The Hartree–Fock weight in fluoroacetylene, from energy moments

Fluoroacetylene, HCCF, is linear, in the order H–C–C′–F along z. It has C–H = 1.07 Å, C–C′ = 1.20 Å and C′–F = 1.28 Å. Ĥ is the Coulomb Hamiltonian of 16 electrons (6 more are frozen) in 11 orbitals: 4σ² 5σ² 6σ² 1π⁴ 7σ² 2π⁴ of Hartree–Fock (RHF) in cc-pVDZ, and the lowest 3 of the 5 virtual combinations closest to the STO-3G space. Its rounded integrals define a finite-basis problem, not the continuum one. Energies are in mEh, with totals counted from E(RHF) = −175.656 Eh. The Fock levels are 4σ −1706 (83% on F), 5σ −1050 (46% on C′), 6σ −857 (70% on F), 1π −755 (88% on F), 7σ −717 (54% on C), 2π −414 (52% on C), 3π 339 (49% on C′) and 8σ 393 (48% on C′). Percentages are uncertified weights of orbitals on atoms and, below, of vectors in excitations i → a of the RHF determinant (only the largest are listed).

ψ is the lowest of 2377 ¹A₁ states (in C₂v), with energy E₀. Bound w = |⟨Φ|ψ⟩|², for the RHF determinant Φ, from its Lanczos coefficients a_k (diagonal) and b_k, which encode its energy moments, and a sharp floor under the second level. Bounds are rounded outwards. Widths are taken from the printed bounds; other table entries, intermediate steps and diagnostics use unrounded values.

As exceptions, (V/D)², the share of the variance and the share of the slack come from the printed numbers.

The second ¹A₁ level (97% 2π → 3π), rounded down, is β = 292. A verified Cholesky factorization of Ĥ − β plus a rank-one term proves that only ψ lies below it (this step needs the whole matrix, and is not timed below). So w is Φ's whole weight below 292. These are the heaviest excitations in ψ, each with the norm V and mean energy D of its part of ĤΦ, and the first-order weight (V/D)² (all uncertified):
excitation | coupling V | energy D | (V/D)² | weight in ψ
2π² → 3π² | 277 | 1241 | 0.050 | 0.046
5σ 2π → 3π 8σ | 161 | 1788 | 0.0081 | 0.0078
6σ 1π → 3π 8σ | 106 | 2071 | 0.0026 | 0.0026
1π 2π → 3π² | 61 | 1505 | 0.0016 | 0.0017
6σ² → 8σ² | 86 | 1922 | 0.0020 | 0.0016

Their V² make up 77% of the variance, b₁² = 403.21². With a₁ = 0, Cantelli's inequality gives w ≥ 292²/(292² + 403.21²) ≈ 0.344. Next, a₂ = 1793.38, so the Ritz values are 896.69 ∓ √(896.69² + 403.21²) = −86.48 and 1879.86. As E₀ is below the first, averaging (Ĥ − 1879.86)² in Φ gives w ≤ (403.21² + 1879.86²)/1966.34² ≈ 0.957 (Gauss). For the other side, the pivots of the Lanczos matrix minus β start from d₁ = −292, with d₂ = 1793.38 − 292 + 403.21²/292 = 2058.2. Closing the chain with a* = β + b₂²/d₂ = 292 + 890.33²/2058.2 = 677.1 makes β an eigenvalue, with the levels −161.1, 292 and 2339.7 (Gauss–Radau) and the lowest eigenvector (1, −0.3996, 0.4245). No spectrum with these moments has less weight below β (Chebyshev–Markov–Stieltjes), so w ≥ 1/(1 + 0.3996² + 0.4245²) ≈ 0.746.

Repeating this for 10 steps (58 ms to find a_k and b_k), the lowest levels also enclose E₀ (Lehmann, Ritz). The last column uses the uncertified w = 0.92964:
k | a_k | b_k | d_k | a* | E₀ ≥ | E₀ ≤ | w ≥ | w ≤ | width/(1 − w)
1 | 0 | 403 | −292 | −265 | −556.8 | 0 | 0.344 | 1 | 9.3
2 | 1793 | 890 | 2058 | 677 | −161.2 | −86.4 | 0.746 | 0.957 | 3.0
3 | 3262 | 1638 | 2585 | 1329 | −117.0 | −98.1 | 0.869 | 0.941 | 1.0
4 | 4946 | 2738 | 3616 | 2365 | −107.5 | −100.7 | 0.905 | 0.936 | 0.44
5 | 6496 | 3340 | 4131 | 2992 | −104.6 | −101.6 | 0.918 | 0.933 | 0.21
6 | 7533 | 3697 | 4541 | 3302 | −103.4 | −102.0 | 0.9243 | 0.9315 | 0.10
7 | 7734 | 3475 | 4432 | 3016 | −102.86 | −102.28 | 0.9271 | 0.9307 | 0.051
8 | 7198 | 4011 | 4183 | 4139 | −102.68 | −102.38 | 0.9282 | 0.9303 | 0.030
9 | 8175 | 3537 | 4036 | 3391 | −102.59 | −102.44 | 0.9288 | 0.9300 | 0.017
10 | 7210 | 3111 | 3819 | 2827 | −102.537 | −102.471 | 0.92923 | 0.92977 | 0.0077

At k = 3, 84% of the slack is in the lower bound, whose spectrum puts 0.088 at 292. The true second level has no weight, and the heaviest excited levels have 0.0069 at 547 (78% 2π² → 3π²), 0.014 at 1085 (30% 2π² → 3π²) and 0.0056 at 1092 (23% 1π 2π → 3π²), uncertified. Lowering β to 95 or −24 would leave w ≥ 0.732 or 0.328. Knowing E₀ = −102.49 would give Eckart's w ≥ 292/394.49 ≈ 0.740, and Gordon's w ≤ 1/(1 + (102.49/403.21)²) ≈ 0.940, and then [0.902, 0.933] at k = 2, [0.9230, 0.9309] at k = 3 and [0.9271, 0.9303] at k = 4.

Varying C–C′, with new orbitals each time:
C–C′ | b₁ | a₂ | b₂ | β | w ≥ (Cantelli) | w at k = 2 | w later | heaviest excitation
1.00 Å | 392 | 2029 | 866 | 450 | 0.568 | [0.867, 0.967] | [0.9494, 0.9536] at k = 5 | 2.8% 2π² → 3π²
1.20 Å | 403 | 1793 | 890 | 292 | 0.344 | [0.746, 0.957] | [0.9271, 0.9307] at k = 7 | 4.6% 2π² → 3π²
1.40 Å | 426 | 1610 | 881 | 172 | 0.140 | [0.565, 0.942] | [0.8910, 0.8959] at k = 9 | 7.0% 2π² → 3π²
1.60 Å | 454 | 1473 | 868 | 75 | 0.026 | [0.354, 0.926] | [0.8371, 0.8417] at k = 12 | 9.9% 2π² → 3π²
1.90 Å | 477 | 1321 | 886 | −72 | none | [0.043, 0.906] | [0.6870, 0.6907] at k = 17 | 15% 2π² → 3π²

So w falls at each step from 1.00 Å to 1.90 Å.